Four spinless fermions on a ring with two barriers

Four spinless fermions (ħ = m = 1) move in the continuum on a ring of circumference 6, with −3 ≤ x ≤ 3, in the potential v(x) = 2χ[−1.75, −1.25] + χ[1, 2], where χ is 1 on its interval and 0 elsewhere. They have the Rydberg-dressed repulsion w(r) = 1/[1 + r⁶] along the chord r = (6/π)|sin(πΔx/6)|. E is the lowest level without flux. What does a flux Φ of half a quantum do?

Bounds, including those on w and one-particle levels, are rounded outwards (lower ones down, upper ones up). Tabulated gaps come from the printed numbers.

The lowest one-particle levels are:
Φ | orbital | free wavenumber | energy to first order in v | certified at least
0 | 1 | 0 | 0 + 0.333 | 0.253
0 | 2, 3 | ±(1/3)π | 0.548 + 0.333 ± 0.297 | 0.580, 1.107
0 | 4, 5 | ±(2/3)π | 2.193 + 0.333 ± 0.207 | 2.310, 2.762
0 | 6, 7 | ±π | 4.935 + 0.333 ± 0.106 | 5.152, 5.412
½ | 1, 2 | ±(1/6)π | 0.137 + 0.333 ± 0.006 | 0.367, 0.375
½ | 3, 4 | ±(1/2)π | 1.234 + 0.333 ± 0.044 | 1.555, 1.607
½ | 5, 6 | ±(5/6)π | 3.427 + 0.333 ± 0.091 | 3.699, 3.868
Dropping w gives E ≥ 0.253 + 0.580 + 1.107 + 2.310 = 4.250, and w ≥ w(6/π) ≥ 0.020 for each of six pairs raises that to 4.370.

A preliminary trial state gives E ≤ 5.52. Bazley's inequality w ≥ P[P(w + c)⁻¹P]⁻¹P − c holds for any projection P and shift c > 0. If P keeps the orbital products with energy under the cutoff 5.52 + 6c, all others stay at or above 5.52, and a finite matrix gives the bound. Projected singly, the pairs in the orbitals (1,2,3,4), even or odd under exchange, would trade means for harmonic means:
pair | number | ⟨w⟩ | 1/⟨1/(w + 0.05)⟩ − 0.05
(1,2) odd | 1 | 0.402 − 0.321 ≈ 0.081 | 0.040
(1,3) odd | 1 | 0.364 − 0.205 ≈ 0.159 | 0.058
(1,4) odd | 1 | 0.381 − 0.095 ≈ 0.286 | 0.119
(2,3) odd | 1 | 0.342 − 0.056 ≈ 0.286 | 0.118
(2,4) odd | 1 | 0.383 − 0.124 ≈ 0.259 | 0.073
(3,4) odd | 1 | 0.374 − 0.159 ≈ 0.215 | 0.067
First order is about 4.250 + 0.081 + 0.159 + 0.286 + 0.286 + 0.259 + 0.215 ≈ 5.536. The cutoff 5.82 keeps two states and gives 4.845. The best trial state's main configurations in the first eight orbitals have these uncertified weights.
orbitals | energy | in that matrix's lowest state | in the best trial state
(1,2,3,4) | 0.253 + 0.580 + 1.107 + 2.310 = 4.250 | 1.0000 | 0.9957
(1,3,4,6) | 0.253 + 1.107 + 2.310 + 5.152 = 8.822 | left out | 0.0012
(1,2,5,6) | 0.253 + 0.580 + 2.762 + 5.152 = 8.747 | left out | 0.0008
(1,2,4,7) | 0.253 + 0.580 + 2.310 + 5.412 = 8.555 | left out | 0.0006
(2,3,4,5) | 0.580 + 1.107 + 2.310 + 2.762 = 6.759 | left out | 0.0006
(1,3,5,7) | 0.253 + 1.107 + 2.762 + 5.412 = 9.534 | left out | 0.0004
(1,4,6,7) | 0.253 + 2.310 + 5.152 + 5.412 = 13.127 | left out | 0.0002
all others | – | under 0.0005 | 0.0005

Rayleigh–Ritz gives upper bounds, and gaps are relative to w's effect, 1.27.
c | cutoff | states | lower | upper | gap | time
0.05 | 5.82 | 2 | 4.84 | 5.54 | 55% | 50 ms
0.3 | 7.32 | 6 | 5.17 | 5.54 | 29% | 50 ms
0.7 | 9.72 | 18 | 5.449 | 5.523 | 5.8% | 60 ms
1.5 | 14.52 | 50 | 5.5077 | 5.5168 | 0.72% | 70 ms
3 | 23.52 | 175 | 5.5138 | 5.5157 | 0.15% | 0.11 s
7 | 47.52 | 945 | 5.51528 | 5.51549 | 0.017% | 0.93 s
At the fixed cutoff 23.52, c = 0.15 gives 5.5075, c = 1.5 gives 5.5127, c = 3 gives 5.5138 and c = 3.3 gives only the omitted states' 23.52 − 6 × 3.3 = 3.72. Altogether 5.51528 ≤ E ≤ 5.51549. Even without w, the enclosures of the orbital energies would leave a gap of 0.00012.

The same method encloses the other state.
state | bound without w | main orbitals and weight | lower | upper | minus E
lowest level at Φ = ½ | 3.904 | (1,2,3,4), over 99% | 5.18528 | 5.18552 | [−0.33021, −0.32976]
The flux lowers the ground state by between 0.32976 and 0.33021.

Other repulsions give:
w | ground state at Φ = 0 | at Φ = ½ | shift
0.1/[1 + r⁶] | [4.38113, 4.38127] | [4.03618, 4.03633] | [−0.34509, −0.34480]
0.25/[1 + r⁶] | [4.57271, 4.57288] | [4.23040, 4.23059] | [−0.34248, −0.34212]
0.5/[1 + r⁶] | [4.88957, 4.88987] | [4.55154, 4.55186] | [−0.33833, −0.33771]
1.5/[1 + r⁶] | [6.1299, 6.1311] | [5.8074, 5.8085] | [−0.3237, −0.3214]